Charge transfer with three strictly correlated electrons on 8 sites of a triangular lattice

A finite lattice model has three electrons, at most one per site. Along two unit vectors at 60°, the sites are A (0,0), B (1,0), C (5,0), D (4,1), E (3,2), F (4,2), G (3,3), H (3,4):

  A B       C
           D
          E F
           G
            H

The softened Coulomb pair energy 240/(r + 2) is rounded to w = 80, 64, 60, 52, 44, 43, 40, 38, 36, 34, 33, 33, 30 at squared distances r² = 1, 3, 4, 7, 12, 13, 16, 19, 21, 25, 27, 28, 37. For 0 ≤ x ≤ 0.55 the mean occupations are ρ = A x, B 0.05 + x, C 0.3 + x, D 0.45, E 0.55 − x, F 0.65 − x, G 0.4, H 0.6 − x. A plan is a mixture of configurations (lists of occupied sites) with these means, and V(x) is the least mean repulsion of any plan.

The pair energies are
   B  C  D  E  F  G  H
A 80 34 36 38 33 33 30
B    40 43 44 38 38 33
C       80 60 64 52 44
D          80 80 64 52
E             80 80 60
F                80 64
G                   80

Lower bounds. For a potential u on the sites, let c be the least of repulsion minus summed u over the 56 configurations. Averaging over a plan gives V(x) ≥ c + Σ u_i ρ_i(x), a line of slope u_A + u_B + u_C − u_E − u_F − u_H. Each u below is optimal at the stated x, and a configuration that attains c is in brackets.
1. At x = 0, u = (0, 11, 51, 79, 87, 91, 81, 53) has c = 133 − 160 = −27 (ADG) and Σuρ = 222.6 − 169x, so V ≥ 195.6 − 169x.
2. At x = 0.55, u = (31, 42, 33, 44, 26, 25, 13, 0) has c = 159 − 117 = 42 (ABD) and Σuρ = 67.55 + 55x, so V ≥ 109.55 + 55x.
3. Lines 1 and 2 cross at x ≈ 0.38, where u = (0, 12, 60, 75, 63, 61, 49, 32) has c = 132 − 123 = 9 (ACE) and Σuρ = 165.45 − 84x, so V ≥ 174.45 − 84x.
4. Lines 1 and 3 cross at x ≈ 0.25, where u = (0, 12, 54, 73, 74, 82, 66, 42) has c = 149 − 155 = −6 (ADF) and Σuρ = 195.25 − 132x, so V ≥ 189.25 − 132x.
5. Lines 2 and 3 cross at x ≈ 0.47, where u = (0, 11, 59, 73, 55, 54, 42, 26) has c = 150 − 132 = 18 (ACD) and Σuρ = 148.85 − 65x, so V ≥ 166.85 − 65x.
6. Lines 1 and 4 cross at x ≈ 0.17, where u = (0, 12, 54, 78, 79, 87, 71, 47) has c = 149 − 165 = −16 (ADF) and Σuρ = 208.5 − 147x, so V ≥ 192.5 − 147x.
7. Lines 3 and 4 cross at x ≈ 0.31, where u = (0, 12, 63, 82, 70, 78, 62, 42) has c = 149 − 160 = −11 (ADF) and Σuρ = 195.6 − 115x, so V ≥ 184.6 − 115x.
8. Lines 2 and 5 cross at x ≈ 0.48, where u = (31, 42, 33, 47, 29, 28, 16, 0) has c = 159 − 120 = 39 (ABD) and Σuρ = 73.7 + 49x, so V ≥ 112.7 + 49x.
9. Lines 1 and 6 cross at x ≈ 0.14, where u = (0, 12, 54, 82, 87, 91, 79, 51) has c = 133 − 161 = −28 (ADG) and Σuρ = 222.9 − 163x, so V ≥ 194.9 − 163x.
10. Lines 4 and 7 cross at x ≈ 0.27, where u = (0, 12, 63, 82, 74, 82, 66, 42) has c = 149 − 164 = −15 (ADF) and Σuρ = 202 − 123x, so V ≥ 187 − 123x.
11. Lines 3 and 7 cross at x ≈ 0.33, where u = (0, 12, 63, 78, 66, 64, 52, 32) has c = 132 − 129 = 3 (ACE) and Σuρ = 172.5 − 87x, so V ≥ 175.5 − 87x.
12. Lines 1 and 9 cross at x ≈ 0.12, where u = (0, 12, 52, 80, 87, 91, 81, 53) has c = 133 − 161 = −28 (ADG) and Σuρ = 223.4 − 167x, so V ≥ 195.4 − 167x.

Upper bounds. At both ends, and wherever the highest line changes, a plan attains it:
x = 0: 0.35 DFH + 0.3 CEG + 0.2 EFH + 0.05 BFG + 0.05 DEH + 0.05 DFG costs 0.35·196 + 0.3·192 + 0.2·204 + 0.05·156 + 0.05·192 + 0.05·224 = 195.6.
Lines 1 and 12, x = 0.2/2 = 0.1: 0.35 DFH + 0.2 CEG + 0.15 CEH + 0.1 ADG + 0.1 BEF + 0.05 BFG + 0.05 CFG costs 0.35·196 + 0.2·192 + 0.15·164 + 0.1·133 + 0.1·162 + 0.05·156 + 0.05·196 = 178.7.
Lines 12 and 9, x = 0.5/4 = 0.125: 0.275 DFH + 0.2 CEH + 0.125 ADG + 0.125 BEF + 0.125 CFG + 0.1 CEG + 0.05 BDG costs 0.275·196 + 0.2·164 + 0.125·133 + 0.125·162 + 0.125·196 + 0.1·192 + 0.05·145 = 174.525.
Lines 9 and 6, x = 2.4/16 = 0.15: 0.25 CEH + 0.2 DFH + 0.15 ADG + 0.15 CFG + 0.1 BDG + 0.1 BEF + 0.05 CEF costs 0.25·164 + 0.2·196 + 0.15·133 + 0.15·196 + 0.1·145 + 0.1·162 + 0.05·204 = 170.45.
Lines 6 and 4, x = 3.25/15 = 13/60: 13/60 ADG + 13/60 CFH + 11/60 BDG + 1/6 CEH + 2/15 CEF + 0.05 BDF + 1/30 BEF costs (13/60)·133 + (13/60)·172 + (11/60)·145 + (1/6)·164 + (2/15)·204 + 0.05·161 + (1/30)·162 = 160.65.
Lines 4 and 10, x = 2.25/9 = 0.25: 0.25 ADG + 0.2 CEH + 0.15 BDG + 0.15 CFH + 0.1 BCF + 0.1 CEF + 0.05 BDF costs 0.25·133 + 0.2·164 + 0.15·145 + 0.15·172 + 0.1·142 + 0.1·204 + 0.05·161 = 156.25.
Lines 10 and 7, x = 2.4/8 = 0.3: 0.3 ADG + 0.25 BCF + 0.25 CEH + 0.05 BDF + 0.05 BDG + 0.05 CDG + 0.05 CFH costs 0.3·133 + 0.25·142 + 0.25·164 + 0.05·161 + 0.05·145 + 0.05·196 + 0.05·172 = 150.1.
Lines 7 and 11, x = 9.1/28 = 0.325: 0.325 ADG + 0.325 BCF + 0.225 CEH + 0.05 BDG + 0.05 CDH + 0.025 CDG costs 0.325·133 + 0.325·142 + 0.225·164 + 0.05·145 + 0.05·176 + 0.025·196 = 147.225.
Lines 11 and 3, x = 1.05/3 = 0.35: 0.35 ADG + 0.3 BCF + 0.15 CEH + 0.1 CDH + 0.05 BCE + 0.05 BCG costs 0.35·133 + 0.3·142 + 0.15·164 + 0.1·176 + 0.05·144 + 0.05·130 = 145.05.
Lines 3 and 5, x = 7.6/19 = 0.4: 0.25 ADG + 0.25 BCF + 0.15 ACE + 0.15 BCG + 0.15 CDH + 0.05 BDH costs 0.25·133 + 0.25·142 + 0.15·132 + 0.15·130 + 0.15·176 + 0.05·128 = 140.85.
Lines 5 and 8, x = 54.15/114 = 0.475: 0.225 ACD + 0.225 BCG + 0.175 BCF + 0.125 BDH + 0.1 ADG + 0.075 ACE + 0.075 ACG costs 0.225·150 + 0.225·130 + 0.175·142 + 0.125·128 + 0.1·133 + 0.075·132 + 0.075·119 = 135.975.
Lines 8 and 2, x = 3.15/6 = 0.525: 0.275 ACD + 0.275 BCG + 0.125 ACG + 0.125 BCF + 0.1 ABD + 0.075 BDH + 0.025 ACE costs 0.275·150 + 0.275·130 + 0.125·119 + 0.125·142 + 0.1·159 + 0.075·128 + 0.025·132 = 138.425.
x = 0.55: 0.3 ACD + 0.3 BCG + 0.15 ABD + 0.1 ACG + 0.1 BCF + 0.05 BCH costs 0.3·150 + 0.3·130 + 0.15·159 + 0.1·119 + 0.1·142 + 0.05·117 = 139.8.
Mixing neighbouring plans attains it in between, so V is exact throughout. Its greatest sag below its end-to-end chord is 15.4, and relative to that the largest gap was 75% with 2 lines, 19% with 3, 8.3% with 4, 4.4% with 5, 3.8% with 6, 1.9% with 7, 1.4% with 8 or 9, 0.44% with 10 and 0.22% with 11.

At a kink two potentials are optimal, so their difference stops a combination of counts n from fluctuating:
x | slope | in every optimal plan
0.1 | −169 → −167 | n(BCD) = 1
0.125 | −167 → −163 | n(CD) − n(GH) = 0
0.15 | −163 → −147 | n(ABC) − n(EG) = 0
13/60 | −147 → −132 | n(ABC) = 1
0.25 | −132 → −123 | n(CD) = 1
0.3 | −123 → −115 | n(EFG) = 1
0.325 | −115 → −87 | 7n(F) + 5n(GH) + 2n(DE) = 7, and also n(DEF) = 1
0.35 | −87 → −84 | n(ABH) = 1
0.4 | −84 → −65 | 7n(A) + 6n(BC) + 5n(D) + n(H) − n(E) = 12, and also n(ABCD) = 2
0.475 | −65 → 49 | n(AB) = 1
0.525 | 49 → 55 | n(ABCH) = 2
For any bias b between −65 and 49, V(x) − bx is least at x = 0.475.